Critical couplings of the Gaussian shell of radius 4 in two dimensions, from Birman–Schwinger traces

In the continuum in two dimensions, H = −∇² − g v(r) (ħ = 1, mass ½), with v(r) = e^(−(r − 4)²). Bound states with |m| = 1 appear at couplings g₁ < g₂ < …. Bound the first two from the sums Tₙ = Σⱼ gⱼ⁻ⁿ, then repeat for |m| = 2 and for |m| = 3.

Bounds are rounded outwards (lower ones down, upper ones up). Percentages come from the printed numbers.

At zero energy the radial function is r f, with f″ + 3f′/r = −g v f and f(0) = 1. It decays when the Jost function D(g) = f(∞) vanishes. Expanding f = Σ(−g)ⁿfₙ gives f₀ = 1 and fₙ₊₁(r) = ∫₀^r s v(s) [1 − (s/r)²] fₙ(s) ds/2, and these nested integrals were enclosed with piecewise Taylor polynomials in 0.3 s. With D = Σ(−g)ⁿdₙ:

d₁ = ∫ r v dr/2 ≈ 3.544908
d₂ ≈ 1.850062, d₃ ≈ 0.3816186, d₄ ≈ 0.04208786

Decimals are shown rounded, and later steps use unrounded values. D is the determinant Π(1 − g/gⱼ) of a positive kernel, so T₁ = d₁, T₂ = d₁T₁ − 2d₂, and so on by Newton's identities:

T₂ ≈ 12.56637 − 3.700124 ≈ 8.866246
T₃ ≈ 31.43002 − 6.558300 + 1.144856 ≈ 26.01658
T₄ ≈ 92.22638 − 16.40311 + 1.352803 − 0.1683514 ≈ 77.00772

Positivity means Tₙ^(−1/n) < g₁ < Tₙ₋₁/Tₙ. By Bonferroni's inequalities, the first zero of D cut off at order n is a lower bound for odd n and an upper one for even n. A validated node count gives 0.33757860 < g₁ < 0.33757861, and brackets give each printed bound's relative error, from the middle of that interval.

n | Tₙ^(−1/n) | Tₙ₋₁/Tₙ | zero at order n
1 | 0.282 (16%) | none | 0.282 (16%)
2 | 0.3358 (0.53%) | 0.400 (18%) | 0.3438 (1.8%)
3 | 0.337481 (0.029%) | 0.3408 (0.95%) | 0.33735 (0.068%)
4 | 0.3375720 (0.0020%) | 0.33785 (0.080%) | 0.3375838 (0.0015%)

Four traces also define a 2×2 Ritz problem, (T₁ − gT₂)(T₃ − gT₄) = (T₂ − gT₃)², or g² − 7.163735g + 2.305089 = 0. Its roots G₁ ≈ 0.3376903 and G₂ ≈ 6.8260 give g₁ ≤ 0.33770, 2.2 times closer than T₃/T₄, and g₂ ≤ 6.83. Taking G₂⁻⁴ ≈ 0.000461 out of T₄ raises that trace's bound from 0.3375720 to g₁ ≥ 0.3375725, which removes 7.6% of its error. Taking G₁⁻² ≈ 8.7693 out of T₂ gives g₂ ≥ 3.21, which is 11% below the node count's g₂ ≈ 3.6071.

For |m| = 2, the kernel is [1 − (s/r)⁴]/4:
d₁ = ∫ r v dr/4 ≈ 1.772454
d₂ ≈ 0.7348618, d₃ ≈ 0.1326405, d₄ ≈ 0.01333405
T₂ ≈ 3.141593 − 1.469724 ≈ 1.671869
T₃ ≈ 2.9633109 − 1.3025085 + 0.3979214 ≈ 2.058724
T₄ ≈ 3.648993 − 1.228593 + 0.2350991 − 0.05333619 ≈ 2.602163
Then g² − 10.43672g + 7.614609 = 0, so 0.78735 ≤ g₁ ≤ 0.7893 and, from T₂, 3.87 ≤ g₂ ≤ 9.65.

For |m| = 3, the kernel is [1 − (s/r)⁶]/6:
d₁ = ∫ r v dr/6 ≈ 1.181636
d₂ ≈ 0.4039822, d₃ ≈ 0.06450295, d₄ ≈ 0.005934832
T₂ ≈ 1.3962634 − 0.8079643 ≈ 0.5882991
T₃ ≈ 0.6951553 − 0.4773598 + 0.1935088 ≈ 0.4113043
T₄ ≈ 0.486011906 − 0.237662331 + 0.076218997 − 0.023739329 ≈ 0.3008292
Then g² − 14.53954g + 17.92338 = 0, so 1.3503 ≤ g₁ ≤ 1.3600 and, from T₂, 4.58 ≤ g₂ ≤ 13.18.

In these two cases node counts give g₁ ≈ 0.78753 and 1.3514, and g₂ ≈ 4.5632 and 5.6345, so g₂/g₁ goes from 10.7 to 5.79 and 4.17. Bargmann's 1/T₁ now falls short of g₁ by 28% and 37%, and T₂^(−1/2) by 1.8% and 3.5%. Since 1.3600 < 3.21, the first |m| = 3 level binds before the second |m| = 1 level.